Raising a lower bound a few operators at a time: two C–H σ bonds of housane with its C2–H9 bond stretched to 2.05 Å

Housane (C₅H₈, SMILES C1CC2CC12, with its heavy atoms numbered from the left), with its C2–H9 bond stretched from 1.09 to 2.05 Å. Bond lengths in Å: C2–H8 1.09. We keep 4 electrons in 4 atom-centred combinations of RHF/6-31G orbitals, and freeze the other 34. They are 1 = sp(C2→H9), 2 = s(H9), 3 = sp(C2→H8), 4 = s(H8).

Let a_p and b_p remove an up and a down electron from orbital p, and E_pq = a_p†a_q + b_p†b_q. Then H = Σ h_pq E_pq + ½ Σ (pq|rs) (E_pq E_rs − δ_qr E_ps) is defined by these rounded integrals, with h_pq = h_qp and (pq|rs) = (qp|rs) = (rs|pq). Any others are set to zero. That can drop small repulsion integrals, apart from their mean field, which we add to h. With that and the rounding, this H is only a model of the active space. Energies are in millihartree.
h11 = −1582, h22 = −1197, h33 = −1744, h44 = −1394, h12 = −82, h13 = −99, h14 = 19, h23 = −4, h24 = −12, h34 = −437
(11|11) = 637, (11|22) = 305, (11|33) = 600, (11|44) = 360, (22|22) = 630, (22|33) = 251, (22|44) = 196, (33|33) = 821, (33|44) = 498, (44|44) = 815
(12|12) = 9, (13|13) = 64, (14|14) = 7, (34|34) = 13
(11|12) = −17, (11|13) = 25, (11|14) = 14, (11|34) = −13, (22|12) = −8, (22|13) = 20, (22|14) = 10, (22|23) = −4, (22|24) = 2, (22|34) = −2, (33|12) = −29, (33|13) = 7, (33|14) = −2, (33|24) = −3, (33|34) = 4, (44|12) = −9, (44|13) = −2, (44|14) = −31, (44|23) = 3, (44|24) = −9, (44|34) = 22
(12|13) = 3, (12|34) = 2, (13|23) = −7, (14|34) = −4

E₀ is the lowest energy of this finite-basis H for N↑ = 2 up and N↓ = 2 down electrons. Write u_p = a_p†a_p and d_p = b_p†b_p for the occupations. ⟨H⟩ is linear in the moments, the expectation values of normal-ordered products, which make up the reduced density matrices (RDMs). As H is real, we can take the state to be real, so that a product and its adjoint have the same moment. We also average every state over exchanging up and down, so that ⟨d1⟩ = ⟨u1⟩ and so on. Minimizing ⟨H⟩ over all values of the moments that meet a chosen set of necessary conditions is a semidefinite program, and gives a lower bound (the variational 2-RDM method, or bootstrap).

The N-representability conditions that we impose are:
- Sum rules: ⟨(N↑ − 2)X⟩ = ⟨(N↓ − 2)X⟩ = 0, where X is 1, a_p†a_q or b_p†b_q.
- Box bounds: a product of occupations has a moment between 0 and 1, and any other moment is within ±0.5.
- ⟨A†A⟩ ≥ 0 for each single operator A that is a product of one or two creators or annihilators.
- The square O†O has ⟨O†O⟩ ≥ 0 for every real combination O of the operators in a chosen basis, so that their moment matrix ⟨A†B⟩ is positive semidefinite. It has a block for each way of changing N↑ and N↓, up to exchanging them: a†a (with b†b and 1), a†b, aa, ba, a†a†, a†b†, a and a†. Complete blocks give the P (pair), Q (hole pair) and G (particle–hole) conditions.

This H is small enough to diagonalize, so we do that first. To make a trial state, we take the main kets of the exact lowest state, and optimize and round their amplitudes. This trial state, which we don't normalize, gives an upper bound. In its kets, pq creates the singlet pair a_p†b_q† + a_q†b_p†, and pp creates a_p†b_p†.
ψ = 100|12 34⟩ + 92|12 33⟩ + 72|12 44⟩ + 67|22 33⟩ + 62|22 34⟩ + 46|11 34⟩ + 40|11 33⟩ + 40|22 44⟩ + 36|11 44⟩ − 10|24 33⟩ + 6|23 44⟩ + 5|13 24⟩ − 4|11 22⟩ − 3|11 24⟩ − 2|14 33⟩
Its energy is U ≈ −4603.131, and its correlation energy, counted from the determinant of its most occupied natural orbitals, is 64. The orbitals hold 0.92, 1.08, 1.11 and 0.89 electrons. By the gap we mean U minus the lower bound, and by a gain or loss a rise or fall of the lower bound. We also solve with complete blocks beforehand, and use that bound and E₀ to judge our progress and decide when to stop.

We start with an empty basis. The bound is then −5876.

At each step we look for single operators or small groups that would rule out the current minimizer, and shortlist them, mainly by cheap estimates that use ψ. We try each candidate by solving again, and keep the one that raises the bound most per operator. Those that we show or work through are picked afterwards: the winner, and a sample that favours large gains and violations. Choices are made before rounding, and ties or very near ties are broken arbitrarily. Gains, losses and computed bounds follow from the rounded gaps, so a very small gain or loss shows as zero. Moments, matrix entries, weights and other diagnostics are each rounded from unrounded values, so they can disagree in the last digits, or show as zero when small. Numbers are computed in floating point unless they are called proved. Proved bounds are rounded outwards, and the windows between them come from the printed numbers, as do percentages. By the minimizer we mean the optimal moments, taken near their analytic centre if they aren't unique.

The dual solution is a certificate: it writes ⟨H⟩ as the bound plus nonnegative terms, such as weighted squares. A term's slack is its value in ψ, so the slacks add up to the gap and show where the bound, or ψ, falls short. In a tight certificate, an operator's square can therefore have a large weight only if the operator nearly annihilates ψ. A certificate's split into squares isn't unique, so squares that we quote in different places can come from different splits.

Step 1. The gap is 1273. We try 22 candidates, and show 4.
Terms with most slack, taking at most one from each block: 135(0.5 − ⟨a1†a3⟩) has 65; 128(0.5 + ⟨a1†b1†b3a3⟩) has 64; 128(0.5 + ⟨a1†b3†b1a3⟩) has 63.
The off-diagonal moments that lower the minimizer's energy most, relative to ψ, are ⟨a1†a3⟩ = 0.5 (0.02 in ψ; coefficient −396 in ⟨H⟩, counting every term with this moment), ⟨a1†b1†b3a3⟩ = −0.5 (0.00 in ψ; coefficient 128 in ⟨H⟩), ⟨a1†b3†b1a3⟩ = −0.5 (−0.01 in ψ; coefficient 128 in ⟨H⟩) and ⟨d4a1†a4⟩ = 0.5 (0.00 in ψ; coefficient −124 in ⟨H⟩).
Gains from some candidates: a3†b1 and a4†b1 → 70; b4a1 and b4a4 → 55; a1†b2†, a2†b1† and a2†b2† → 11; a1†b4†, a4†b3† and a4†b4† → 180.
A larger group can help where its members can't. So when progress is slow, we may also add many of a block's operators at once, and repeatedly drop those that the certificate needs least. Of the groups along the way that are small enough for one step (never over 14) and keep over 15% of the gain that the pruning starts with, we take the one that gains most per operator. Blocks that are hardly violated or lack fewer than four operators are left out. A dash means that the operators added gain too little to be worth pruning, or that pruning left no such group.
block | lowest eigenvalue if complete | missing operators | gain from all | group left by pruning | its gain | per operator
a†a | −5.1 | 33 | 1258 | 1, a1†a3, u2, a3†a1, u4, d1, b1†b2, b2†b1, d2, b3†b1, b3†b4, b4†b1, b4†b3, d4 | 900 | 64
a†b | −2.3 | 16 | 1011 | a1†b1, a1†b2, a1†b3, a1†b4, a2†b1, a2†b3, a2†b4, a3†b1, a3†b2, a3†b3, a3†b4, a4†b1, a4†b2, a4†b3 | 930 | 66
aa | −1.2 | 6 | 305 | a2a1, a3a1, a4a1, a3a2, a4a2, a4a3 | 305 | 51
ba | −3.0 | 16 | 618 | b1a1, b3a1, b4a1, b1a2, b2a2, b3a2, b4a2, b1a3, b3a3, b1a4, b3a4, b4a4 | 596 | 50
a†a† | −1.2 | 6 | 305 | a1†a2†, a1†a3†, a1†a4†, a2†a3†, a2†a4†, a3†a4† | 305 | 51
a†b† | −2.7 | 16 | 700 | a1†b1†, a1†b4†, a3†b3†, a4†b3†, a4†b4† | 295 | 59
a | −0.62 | 4 | 123 | – | – | –
a† | −0.62 | 4 | 16 | – | – | –
We keep a1†b1, a1†b2, a1†b3, a1†b4, a2†b1, a2†b3, a2†b4, a3†b1, a3†b2, a3†b3, a3†b4, a4†b1, a4†b2 and a4†b3.

In tables, O combines the new operators, and perhaps some already in the basis, so that its square has a negative average at the minimizer.

Step 2. The gap is 343. We try 22 candidates, and show 9.
Off the diagonal, the energy is lowered most by ⟨u2a1†a3⟩ = −0.50 (0.00 in ψ; coefficient 80 in ⟨H⟩), ⟨u3a1†a2⟩ = 0.5 (0.24 in ψ; coefficient −88 in ⟨H⟩) and ⟨a3†b4†b3a4⟩ = −0.5 (0.29 in ψ; coefficient 26 in ⟨H⟩).
The minimizer has ⟨u2a1†a3⟩ = −0.50 (0.00 in ψ; coefficient 80 in ⟨H⟩), ⟨u1⟩ = 0.48, ⟨u2⟩ = 0.52, ⟨u3⟩ = 0.52, ⟨u1u2⟩ = 0.00, ⟨u2u3⟩ = 0.52 and ⟨a1†a3⟩ = 0.00. For O = a1†a2† − 0.6 a2†a3†,
⟨O†O⟩ = [1 − ⟨u1⟩ − ⟨u2⟩ + ⟨u1u2⟩] + 0.36[1 − ⟨u2⟩ − ⟨u3⟩ + ⟨u2u3⟩] − 1.2[⟨a1†a3⟩ − ⟨u2a1†a3⟩] = 0.00 + 0.17 − 0.60 = −0.43, against 0.055 in ψ.
Adding a1†a2† and a2†a3† gains 34.
Other candidates:
add | O | ⟨O†O⟩ | in ψ | gain
b1†b4, b3†b4 | b1†b4 + 0.6 b3†b4 | −0.43 | 0.38 | 33
d2, b3†b1, b4†b1 | b4†b1 + 0.7 d2 + 0.7 b3†b1 | −1.4 | 0.31 | 45
a2†b2 | a2†b2 − 0.9 a2†b4 − 0.8 a4†b2 | −0.86 | 0.74 | 39
a4†b4 | a3†b1 + a4†b2 + a4†b4 | −1.5 | 0.37 | 63
a2a1, a4a2 | a2a1 − a4a2 | −1.0 | 0.24 | 24
a4a1, a4a3 | a4a3 − 0.6 a4a1 | −0.43 | 0.055 | 34
a1†a2†, a2†a4† | a1†a2† − a2†a4† | −1.0 | 0.29 | 23
a1†a3†, a2†a4†, a3†a4† | a1†a3† + a2†a4† + a3†a4† | −3.0 | 0.90 | 40
We keep a4†b4, which flips the spin in s(H8). The operator a4†b4 − 0.9 a4†b3 takes an electron from the antibonding combination of s(H8) and sp(C2→H8), φ4 − 0.9φ3 (where φ_p is orbital p), which holds only 0.011 down electrons. So its square averages to only 0.0091 in ψ, against 0.29 for a4†b4 alone. The new certificate has a4†b4 in the square of a4†b3 − 0.67 a3†b4 − 0.45 a4†b4 − 0.41 a2†b4 + …, with weight 106.

Step 3. The gap is 279.6. We try 22 candidates, and show 11.
(a) The minimizer has ⟨u4a1†a3⟩ = 0.5 (0.02 in ψ; coefficient 8 in ⟨H⟩) and ⟨u4a2†a3⟩ = −0.49 (0.01 in ψ; coefficient 12 in ⟨H⟩). For A = a4†a1, B = a4†a2 and C = a4†a3,
⟨A†A⟩ = ⟨u1⟩ − ⟨u1u4⟩ = 0.00
⟨A†B⟩ = ⟨a1†a2⟩ − ⟨u4a1†a2⟩ = 0.5, ⟨B†B⟩ = ⟨u2⟩ − ⟨u2u4⟩ = 0.52
⟨A†C⟩ = ⟨a1†a3⟩ − ⟨u4a1†a3⟩ = −0.50, ⟨B†C⟩ = ⟨a2†a3⟩ − ⟨u4a2†a3⟩ = 0.5, ⟨C†C⟩ = ⟨u3⟩ − ⟨u3u4⟩ = 0.52
So O = A − 0.7B + 0.7C has ⟨O†O⟩ = −1.4, against 0.35 in ψ.
Adding a4†a1, a4†a2 and a4†a3 would constrain ⟨u4a1†a3⟩, whose box-bound term has slack 35. They gain 60.9.
(b) The minimizer has ⟨a1†b2†b1a2⟩ = −0.5 (0.38 in ψ; coefficient 18 in ⟨H⟩), ⟨u1⟩ = 0.48, ⟨u2⟩ = 0.52, ⟨u1d1⟩ = 0.00, ⟨u1d2⟩ = 0.40, ⟨u2d2⟩ = 0.04, ⟨a1†a2⟩ = 0.42, ⟨d1a1†a2⟩ = 0.19 and ⟨d2a1†a2⟩ = 0.23. For O = a1†b2 − 0.9 a1†b1 + 0.9 a2†b2,
⟨O†O⟩ = [⟨u2⟩ − ⟨u1d2⟩] + 0.81[⟨u1⟩ − ⟨u1d1⟩] + 0.81[⟨u2⟩ − ⟨u2d2⟩] − 1.8[⟨a1†a2⟩ − ⟨d1a1†a2⟩] − 1.8⟨d2a1†a2⟩ + 1.62⟨a1†b2†b1a2⟩ = 0.12 + 0.39 + 0.39 − 0.41 − 0.41 − 0.81 = −0.73, against 0.51 in ψ.
Adding a2†b2 would constrain ⟨a1†b2†b1a2⟩, whose box-bound term has slack 16. It gains 17.6.
(c) The minimizer has ⟨u4a1†a3⟩ = 0.5 (0.02 in ψ; coefficient 8 in ⟨H⟩), ⟨u3⟩ = 0.52, ⟨u4⟩ = 0.48, ⟨u1u4⟩ = 0.48, ⟨u3u4⟩ = 0 and ⟨a1†a3⟩ = 0.00. For O = a3†a4† − 0.6 a1†a4†,
⟨O†O⟩ = [1 − ⟨u3⟩ − ⟨u4⟩ + ⟨u3u4⟩] + 0.36[1 − ⟨u1⟩ − ⟨u4⟩ + ⟨u1u4⟩] − 1.2[⟨u4a1†a3⟩ − ⟨a1†a3⟩] = 0.00 + 0.19 − 0.60 = −0.41, against 0.11 in ψ.
Adding a1†a4† and a3†a4† would constrain ⟨u4a1†a3⟩, whose box-bound term has slack 35. They gain 33.2.
Gains from other candidates: a2a1, a3a1 and a4a2 → 40.0; a2a1 and a3a2 → 33.2; a3a1, a4a2 and a4a3 → 39.0; a3a1 and a4a3 → 23.4; a4a1 and a4a3 → 34.2; a1†a2† and a2†a3† → 34.2; a1†a3† and a3†a4† → 24.0; a1†a4† and a2†a4† → 24.0.
We keep a4†a1, a4†a2 and a4†a3. The new certificate has a4†a3 in the square of a4†a1 + 0.22 a4†a3 − 0.16 a4†a2, with weight 161, and its cross terms with a4†a3 supply 12 of the coefficient 12 of ⟨u4a2†a3⟩ in ⟨H⟩.

Step 4. The gap is 218.7. We try 33 candidates, and show 10.
Terms with most slack: the square of a4†a1 + 0.22 a4†a3 − 0.16 a4†a2 with weight 161 has 35; the square of a4†b3 − 0.68 a3†b4 − 0.43 a4†b4 + 0.38 a2†b1 + … with weight 182 has 29; 48(0.5 + ⟨u2a1†a4⟩) has 24.
(a) The minimizer has ⟨u1a3†a4⟩ = 0.5 (0.22 in ψ; coefficient −52 in ⟨H⟩), ⟨u1u4⟩ = 0.48 (0.20 in ψ), ⟨u1⟩ = 0.48 and ⟨u1u3⟩ = 0.00. For O = a4†a1 + 0.6 a3†a1,
⟨O†O⟩ = [⟨u1⟩ − ⟨u1u4⟩] + 0.36[⟨u1⟩ − ⟨u1u3⟩] − 1.2⟨u1a3†a4⟩ = 0.00 + 0.17 − 0.60 = −0.43, against 0.061 in ψ.
Adding a3†a1 would constrain ⟨u1a3†a4⟩ and ⟨a1†a4†a3a2⟩, whose box-bound terms have slack 12 + 6 = 18. It gains 24.4.
(b) The minimizer has ⟨u4a2†a3⟩ = −0.496 (0.01 in ψ; coefficient 12 in ⟨H⟩), ⟨u2⟩ = 0.522, ⟨u3⟩ = 0.523, ⟨u2u4⟩ = 0, ⟨u3u4⟩ = 0, ⟨a2†a3⟩ = 0.004, ⟨d3a2†a4⟩ = −0.008 and ⟨d3a3†a4⟩ = 0.236. For O = a4†a3 − 0.9 a4†a2 − 0.4 d3,
⟨O†O⟩ = [⟨u3⟩ − ⟨u3u4⟩] + 0.81[⟨u2⟩ − ⟨u2u4⟩] + 0.16⟨u3⟩ − 1.8[⟨a2†a3⟩ − ⟨u4a2†a3⟩] − 0.8⟨d3a3†a4⟩ + 0.72⟨d3a2†a4⟩ = 0.523 + 0.423 + 0.084 − 0.900 − 0.189 − 0.006 = −0.065, against 0.66 in ψ.
Adding d3 gains 1.1.
Gains from other candidates: u1 → 12.1; u2 → 23.0; a3†a2 → 6.9; u3 → 22.5; b2†b1 → 1.4; a2†b2 → 17.6; a2a1 and a4a2 → 24.0; a3a1 and a4a3 → 23.5.
We keep a3†a1, which moves an electron from sp(C2→H9) to sp(C2→H8). The operator a3†a1 + 0.9 a4†a1 puts an electron into the bonding combination of sp(C2→H8) and s(H8), φ3 + 0.9φ4, which already holds 0.99 up electrons. So its square averages to only 0.0081 in ψ, against 0.20 for a3†a1 alone. The new certificate has a3†a1 in the square of a4†a1 + 0.24 a4†a3 − 0.18 a4†a2 + 0.14 a3†a1, with weight 157, and its cross terms with a3†a1 supply −44 of the coefficient −52 of ⟨u1a3†a4⟩ in ⟨H⟩.

Step 5. The gap is 194.3. We try 34 candidates, and show 8.
Slack in each block or other part of the certificate, leaving out any that rounds to zero: box bounds 77, single operators 32, a†a 30, a†b 55.
Off the diagonal, the energy is lowered most by ⟨u2a1†a4⟩ = −0.5 (0.00 in ψ; coefficient 40 in ⟨H⟩), ⟨a1†b2†b1a2⟩ = −0.5 (0.38 in ψ; coefficient 18 in ⟨H⟩) and ⟨u4a1†a2⟩ = 0.46 (0.18 in ψ; coefficient −36 in ⟨H⟩).
The minimizer has ⟨u4a2†a3⟩ = −0.496 (0.01 in ψ; coefficient 12 in ⟨H⟩), ⟨u2⟩ = 0.522, ⟨u3⟩ = 0.522, ⟨u2u4⟩ = 0, ⟨u3u4⟩ = 0, ⟨a2†a3⟩ = 0.004, ⟨d2a2†a4⟩ = −0.009 and ⟨d2a3†a4⟩ = 0.221. For O = a4†a3 − 0.9 a4†a2 − 0.4 d2,
⟨O†O⟩ = [⟨u3⟩ − ⟨u3u4⟩] + 0.81[⟨u2⟩ − ⟨u2u4⟩] + 0.16⟨u2⟩ − 1.8[⟨a2†a3⟩ − ⟨u4a2†a3⟩] − 0.8⟨d2a3†a4⟩ + 0.72⟨d2a2†a4⟩ = 0.522 + 0.423 + 0.084 − 0.900 − 0.177 − 0.006 = −0.054, against 0.67 in ψ.
Adding d2 gains 1.2.
Other candidates:
add | O | ⟨O†O⟩ | in ψ | gain
u1 | a4†a2 + 0.8 u1 − 0.7 a4†a3 | −0.46 | 0.62 | 4.8
a1†a2 | a1†a2 − a4†a2 + a4†a3 | −1.4 | 1.8 | 7.7
u2, u3 | a4†a1 + 0.7 u2 − 0.7 u3 | −1.4 | 0.53 | 42.9
a3†a2 | a3†a2 − a4†a1 | −1.0 | 0.89 | 24.3
u3 | a4†a1 − 0.6 u3 | −0.40 | 0.48 | 23.0
u4 | a4†a3 − 0.8 a4†a2 − 0.7 u4 | −0.31 | 0.27 | 5.4
a2†b2 | a1†b2 − 0.9 a1†b1 + 0.9 a2†b2 | −0.75 | 0.51 | 17.6
We keep a3†a2, which moves an electron from s(H9) to sp(C2→H8). The operator a3†a2 + 0.9 a4†a2 puts an electron into the bonding combination of sp(C2→H8) and s(H8), φ3 + 0.9φ4, which already holds 0.99 up electrons. So its square averages to only 0.010 in ψ, against 0.24 for a3†a2 alone. The new certificate has a3†a2 in the square of a3†a2 + 0.56 a4†a2 − 0.13 a4†a3 − 0.03 a4†a1 + …, with weight 129, and its cross terms with a3†a2 supply all of the coefficient 8 of ⟨a1†a3†a4a2⟩ in ⟨H⟩.

Step 6. The gap is 170.0. We try 34 candidates, and show 7.
The minimizer has ⟨u2a1†a4⟩ = −0.5 (0.00 in ψ; coefficient 40 in ⟨H⟩), ⟨u1⟩ = 0.51, ⟨u2⟩ = 0.51, ⟨u4⟩ = 0.47, ⟨u1u2⟩ = 0.02, ⟨u2u4⟩ = 0.08 and ⟨a1†a4⟩ = −0.01. For O = a1†a2† − 0.9 a2†a4†,
⟨O†O⟩ = [1 − ⟨u1⟩ − ⟨u2⟩ + ⟨u1u2⟩] + 0.81[1 − ⟨u2⟩ − ⟨u4⟩ + ⟨u2u4⟩] − 1.8[⟨a1†a4⟩ − ⟨u2a1†a4⟩] = 0.00 + 0.08 − 0.88 = −0.80, against 0.24 in ψ.
Adding a1†a2† and a2†a4† gains 21.8.
Other candidates:
add | O | ⟨O†O⟩ | in ψ | gain
a2†a1 | a4†a1 − 0.7 a2†a1 | −0.34 | 0.48 | 7.2
u2 | a4†a1 + 0.7 u2 | −0.32 | 0.52 | 23.1
u3 | a4†a1 − 0.7 u3 | −0.31 | 0.56 | 27.6
a3†a4 | a3†a2 + 0.7 a3†a4 | −0.37 | 0.45 | 24.9
a2a1, a4a2 | a2a1 − 0.9 a4a2 | −0.81 | 0.20 | 21.9
a1†b2†, a2†b2† | a2†b2† + 0.4 a1†b2† | −0.10 | 0.002 | 38.9
We keep u3, which counts the up electrons in sp(C2→H8).

Step 7. The gap is 142.4. We try 35 candidates, and show 9.
Slack by part: box bounds 30, single operators 25, a†a 29, a†b 58.
(a) The minimizer has ⟨u2d2⟩ = 0.02 (0.16 in ψ). For A = a2†b2† and B = a1†b2†,
⟨A†A⟩ = 1 − 2⟨u2⟩ + ⟨u2d2⟩ = 0
⟨A†B⟩ = −⟨a1†a2⟩ + ⟨d2a1†a2⟩ = −0.20, ⟨B†B⟩ = 1 − ⟨u1⟩ − ⟨u2⟩ + ⟨u1d2⟩ = 0.40
So O = A + 0.4B has ⟨O†O⟩ = −0.10, against 0.002 in ψ.
Adding a1†b2† and a2†b2† gains 39.8.
(b) The minimizer has ⟨a1†b2†b1a2⟩ = −0.5 (0.38 in ψ; coefficient 18 in ⟨H⟩), ⟨u1⟩ = 0.51, ⟨u2⟩ = 0.51, ⟨u1d1⟩ = 0.02, ⟨u1d2⟩ = 0.43, ⟨u2d2⟩ = 0.02, ⟨a1†a2⟩ = 0.40, ⟨d1a1†a2⟩ = 0.20 and ⟨d2a1†a2⟩ = 0.20. For O = a2†b1 + 0.8 a1†b1 − 0.8 a2†b2,
⟨O†O⟩ = [⟨u1⟩ − ⟨u1d2⟩] + 0.64[⟨u1⟩ − ⟨u1d1⟩] + 0.64[⟨u2⟩ − ⟨u2d2⟩] − 1.6⟨d1a1†a2⟩ − 1.6[⟨a1†a2⟩ − ⟨d2a1†a2⟩] + 1.28⟨a1†b2†b1a2⟩ = 0.08 + 0.31 + 0.31 − 0.32 − 0.32 − 0.64 = −0.58, against 0.49 in ψ.
Adding a2†b2 gains 17.5.
(c) The minimizer has ⟨u3⟩ = 0.51, ⟨u1u2⟩ = 0.02, ⟨u3u4⟩ = 0, ⟨a1†a4†a3a2⟩ = 0.38 and ⟨a1†b4†b3a2⟩ = 0.23. For O = a2†a1 + 0.9 b2†b1 − 0.8 a4†a3,
⟨O†O⟩ = 1.81[⟨u1⟩ − ⟨u1u2⟩] + 0.64[⟨u3⟩ − ⟨u3u4⟩] + 1.8⟨a1†b2†b1a2⟩ − 1.6⟨a1†a4†a3a2⟩ − 1.44⟨a1†b4†b3a2⟩ = 0.89 + 0.33 − 0.90 − 0.61 − 0.33 = −0.62, against 1.2 in ψ.
Adding a2†a1 and b2†b1 gains 12.3, and separately they gain 1.6 and 0.8.
Gains from other candidates: u1 → 0.4; a2†a1 → 1.6; u2 → 3.1; a3†a4 → 2.0; b4a3 and b4a4 → 35.6; a2†b1† and a2†b2† → 39.8.
We keep a1†b2† and a2†b2†. To see why a2†b2† and a1†b2† go together, note that a2†b2†|11 34⟩ = −a1†b2†|12 34⟩. These kets have amplitudes 46 and 100 in ψ, so they cancel in a2†b2† + 0.46 a1†b2†. Its square averages to 0.00044 in ψ, against 0.082 for a2†b2† alone. The new certificate has a1†b2† in the square of a2†b2† + 0.42 a1†b2†, with weight 488.

Step 8. The gap is 102.6. We try 46 candidates, and show 7.
Slack by part: box bounds 21, single operators 6, a†a 28, a†b 47, a†b† 1.
Off the diagonal, the energy is lowered most by ⟨a1†b2†b1a2⟩ = −0.5 (0.38 in ψ; coefficient 18 in ⟨H⟩), ⟨a1†b3†b1a3⟩ = −0.11 (−0.01 in ψ; coefficient 128 in ⟨H⟩) and ⟨u2a1†a3⟩ = −0.08 (0.00 in ψ; coefficient 80 in ⟨H⟩).
add | O | ⟨O†O⟩ | in ψ | gain
a2†a1, b2†b1 | a2†a1 + 0.9 b2†b1 − 0.7 a4†a3 | −0.54 | 1.2 | 9.9
b4†b3 | a4†a1 − 0.7 a4†a2 + 0.7 a4†a3 − 0.7 b4†b3 + 0.3 u3 | −0.069 | 0.27 | 1.7
d4 | a3†a2 + 0.6 a4†a2 − 0.3 u3 + 0.3 d4 − 0.2 a4†a3 | −0.019 | 0.065 | 0.9
a2†b2 | a1†b2 − 0.9 a1†b1 + 0.9 a2†b2 | −0.81 | 0.51 | 17.0
b2a1, b1a2, b2a2 | b2a2 − 0.9 b2a1 − 0.9 b1a2 | −1.0 | 0.50 | 33.5
a1†b1† | a1†b1† + 0.5 a1†b2† | −0.087 | 0.013 | 18.6
a2†b1† | a1†b2† + a2†b1† + 0.9 a2†b2† | −0.77 | 0.94 | 15.5
We keep a1†b1†, which puts a pair into sp(C2→H9). Note that a1†b1†|22 34⟩ = −a1†b2†|12 34⟩. These kets have amplitudes 62 and 100 in ψ, so they cancel in a1†b1† + 0.62 a1†b2†. Its square averages to 0.0050 in ψ, against 0.16 for a1†b1† alone. The new certificate has a1†b1† in the square of a1†b1† + 0.54 a1†b2† + …, with weight 352.

Step 9. The gap is 84.0. We try 47 candidates, and show 6.
Terms with most slack: the square of a4†a1 + 0.49 a3†a1 − 0.46 a3†a2 − 0.33 a4†a2 + … with weight 164 has 22; the square of a3†b4 − 0.92 a3†b3 − 0.88 a4†b3 + 0.22 a4†b1 + … with weight 274 has 18; 18(0.5 + ⟨a1†b2†b1a2⟩) has 16.
add | O | ⟨O†O⟩ | in ψ | gain
1 | a3†a2 − 0.8 u3 − 0.8 a4†a3 + 0.7 a4†a2 + 0.8 | −0.15 | 0.035 | 1.2
a2†a1, b2†b1 | a2†a1 + 0.9 b2†b1 − 0.7 a4†a3 | −0.69 | 1.2 | 10.3
d2 | a3†a2 + 0.6 a4†a2 − 0.3 u3 + 0.3 d2 − 0.2 a4†a3 | −0.018 | 0.066 | 1.0
a2†b2 | a1†b1 − a1†b2 − a2†b2 | −0.90 | 0.70 | 14.8
b2a1, b1a2, b2a2 | b2a1 + b1a2 − b2a2 | −1.0 | 0.69 | 18.7
a2†b1† | a1†b1† + a1†b2† + a2†b1† | −1.0 | 0.70 | 15.9
We keep a2†b1†, which puts a pair into sp(C2→H9) and s(H9). Note that a1†b1†|22 34⟩ = −a2†b1†|12 34⟩. These kets have amplitudes 62 and 100 in ψ, so they cancel in a1†b1† + 0.62 a2†b1†. Its square averages to 0.0050 in ψ, against 0.16 for a1†b1† alone. The new certificate has a2†b1† in the square of a2†b2† + 0.91 a1†b1† + 0.86 a2†b1† + 0.09 a1†b2†, with weight 121, and its cross terms with a2†b1† supply all of the coefficient 18 of ⟨a1†b2†b1a2⟩ in ⟨H⟩.

Step 10. The gap is 68.1. We try 47 candidates, and show 13.
(a) The minimizer has ⟨u4d4⟩ = 0.046 (0.15 in ψ), ⟨d4a3†a4⟩ = 0.181 (0.211 in ψ; coefficient 88 in ⟨H⟩), ⟨u3⟩ = 0.56, ⟨u4⟩ = 0.450, ⟨u3d4⟩ = 0.36 and ⟨a3†a4⟩ = 0.446. For O = a4†b4† + 0.7 a4†b3†,
⟨O†O⟩ = [1 − 2⟨u4⟩ + ⟨u4d4⟩] + 0.49[1 − ⟨u3⟩ − ⟨u4⟩ + ⟨u3d4⟩] + 1.4[⟨d4a3†a4⟩ − ⟨a3†a4⟩] = 0.146 + 0.172 − 0.371 = −0.053, against 0.021 in ψ.
Adding a4†b3† and a4†b4† gains 12.0, and separately they gain 0.3 and 1.7.
(b) The minimizer has ⟨u3a2†a4⟩ = 0.07 (−0.01 in ψ; coefficient −12 in ⟨H⟩) and ⟨u2u3⟩ = 0.40 (0.30 in ψ). For A = a3†a2, B = a3†a4, C = u3 and D = a4†a2,
⟨A†A⟩ = ⟨u2⟩ − ⟨u2u3⟩ = 0.11
⟨A†B⟩ = ⟨a2†a4⟩ − ⟨u3a2†a4⟩ = −0.093, ⟨B†B⟩ = ⟨u4⟩ − ⟨u3u4⟩ = 0.38
⟨A†C⟩ = ⟨a2†a3⟩ = 0.01, ⟨B†C⟩ = ⟨a3†a4⟩ = 0.45, ⟨C†C⟩ = ⟨u3⟩ = 0.56
⟨A†D⟩ = −⟨u2a3†a4⟩ = −0.22, ⟨B†D⟩ = 0, ⟨C†D⟩ = ⟨u3a2†a4⟩ = 0.07, ⟨D†D⟩ = ⟨u2⟩ − ⟨u2u4⟩ = 0.46
So O = A + 0.8B − 0.7C + 0.5D has ⟨O†O⟩ = −0.19, against 0.055 in ψ.
Adding a3†a4 gains 2.1.
Gains from other candidates: a1†a2 → 1.1; a1†a2 and a3†a4 → 3.8; u2 → 2.7; u4 → 2.8; d3 → 0.4; d4 → 0.9; a2†b2 → 0.0; b1a1, b4a3 and b4a4 → 11.4; a3†b3† → 2.6; a3†b3† and a3†b4† → 5.2; a4†b4† → 1.7.
We keep a4†b3† and a4†b4†. The operator a4†b3† + 0.9 a4†b4† puts an electron into the bonding combination of sp(C2→H8) and s(H8), φ3 + 0.9φ4, which already holds 0.99 down electrons. So its square averages to only 0.0068 in ψ, against 0.29 for a4†b3† alone. The new certificate has a4†b3† in the square of a4†b4† + 0.79 a4†b3† + 0.36 a2†b1† − 0.27 a1†b2† + …, with weight 316, and its cross terms with a4†b3† supply −501 of the coefficient −1748 of ⟨a3†a4⟩ in ⟨H⟩.

Step 11. The gap is 56.1. We try 44 candidates.
Off the diagonal, the energy is lowered most by ⟨a1†a3⟩ = 0.041 (0.020 in ψ; coefficient −396 in ⟨H⟩), ⟨u2a1†a3⟩ = −0.08 (0.00 in ψ; coefficient 80 in ⟨H⟩) and ⟨a1†b3†b1a3⟩ = −0.039 (−0.011 in ψ; coefficient 128 in ⟨H⟩).
As a check, we then solve for each operator not yet in block a†a, with these gains: the constant → 1.1; u1 → 0.5; a1†a2 → 0.9; a1†a3 → 0.0; a1†a4 → 0.0; a2†a1 → 1.4; u2 → 2.4; a2†a3 → 0.0; a2†a4 → 0.0; a3†a4 → 1.9; u4 → 2.8; d1 → 0.6; b1†b2 → 0.0; b1†b3 → 0.1; b1†b4 → 0.1; b2†b1 → 1.1; d2 → 0.5; b2†b3 → 0.1; b2†b4 → 0.0; b3†b1 → 0.1; b3†b2 → 0.0; d3 → 0.4; b3†b4 → 0.3; b4†b1 → 0.8; b4†b2 → 0.0; b4†b3 → 1.3; d4 → 0.9.
And for each not yet in block a†b: a2†b2 → 1.3.
And for each not yet in block a†b†: a1†b3† → 1.1; a1†b4† → 0.3; a2†b3† → 0.0; a2†b4† → 0.1; a3†b1† → 1.2; a3†b2† → 0.0; a3†b3† → 1.1; a3†b4† → 0.0; a4†b1† → 0.3; a4†b2† → 0.1.
The best of these is also the best of our candidates. We keep u4, which counts the up electrons in s(H8). The operator u4 − 0.9 a4†a3 takes an electron from the antibonding combination of s(H8) and sp(C2→H8), φ4 − 0.9φ3, which holds only 0.011 up electrons. So its square averages to only 0.018 in ψ, against 0.44 for u4 alone. The new certificate has u4 in the square of a4†a1 + 0.53 a3†a1 − 0.32 a3†a2 + 0.24 a4†a3 − 0.19 u4 + …, with weight 89, and its cross terms with u4 supply 11 of the coefficient 12 of ⟨u4a2†a3⟩ in ⟨H⟩.

Step 12. The gap is 53.3. We try 43 candidates, and show 9.
Slack by part: a†a 25, a†b 23, a†b† 5.
add | O | ⟨O†O⟩ | in ψ | gain
a1†a2 | a3†a2 + 0.7 a4†a2 − 0.3 a4†a1 − 0.2 a1†a2 | −0.015 | 0.084 | 1.1
u2 | a4†a3 − 0.9 u4 − 0.7 u2 + 0.5 u3 | −0.18 | 0.16 | 3.6
u2, a3†a4, d1, d3 | u4 − d1 − d3 + 0.8 u2 + 0.6 a3†a4 | −0.57 | 0.40 | 28.9
u2, a3†a4, d3 | u3 − a4†a1 − 0.9 a3†a4 − 0.7 u2 − 0.7 a3†a1 + 0.4 d3 | −0.56 | 0.21 | 18.3
u2, d2, d3 | u2 − 0.9 a4†a3 + 0.9 u4 − 0.8 u3 + 0.8 d2 − 0.8 d3 | −0.72 | 0.35 | 18.9
a2†a3 | u4 − 0.9 a4†a3 − 0.3 a2†a3 − 0.1 a3†a1 − 0.1 u3 | −0.0067 | 0.045 | 0.0
a3†a4 | a3†a4 + a4†a1 − 0.8 u3 + 0.7 a3†a1 | −0.25 | 0.073 | 2.5
a3a2, a4a2 | a4a2 − 0.5 a3a2 | −0.078 | 0.051 | 2.4
a3†b3† | a3†b3† + 0.9 a1†b1† + 0.5 a1†b2† + 0.5 a4†b3† | −0.045 | 0.022 | 1.9
We keep u2, a3†a4, d1 and d3. The new certificate has d3 in the square of u4 + 0.7 a3†a4 − 0.64 a4†a3 − 0.45 d3 + 0.06 a4†a2 + …, with weight 215, and its cross terms with d3 supply −11 of the coefficient −12 of ⟨d3a2†a4⟩ in ⟨H⟩.

With 32 operators added, the bound is −4627.55 and the gap is 24.42. We stop here to keep the program small.

Gains from completing one block: a†a → 20.02; a†b → 2.13; aa → 4.95; ba → 11.42; a†a† → 4.95; a†b† → 8.46.
Completing every block, which gives all of P, Q and G, would leave a gap of 1.853. Adding the T1 and T2 conditions as well, ⟨O†O + OO†⟩ ≥ 0 for every cubic O, would leave 0.185.

The sum-of-squares certificate for the conditions that we chose, rounded to rational numbers and verified in exact arithmetic, proves E₀ ≥ −4627.56. These are some of its main squares:
weight | operator | slack
439 | a3†b4 − 0.36 a3†b3 + 0.31 a4†b4 + 0.16 a1†b4 + … | 2.7
280 | a2†b4 − 0.93 a2†b3 − 0.31 a1†b4 + 0.27 a1†b3 + … | 3.5
254 | a4†b4† + 0.83 a4†b3† + 0.2 a2†b1† + 0.2 a1†b1† + … | 1.6
222 | u4 + 0.66 a3†a4 − 0.64 a4†a3 − 0.44 d3 + … | 5.2
199 | a3†b2 + 0.84 a4†b2 − 0.5 a3†b1 − 0.49 a4†b1 + … | 1.2
154 | a1†b4 − 0.82 a1†b3 + 0.48 a3†b1 + 0.32 a4†b1 + … | 2.1

With the trial state, we have proved −4627.56 ≤ E₀ ≤ −4603.13, a window of 24.43, or 38% of ψ's correlation energy. Our earlier diagonalization gave E₀ ≈ −4603.32, so the lower bound is off by 24.24 and the upper by 0.19.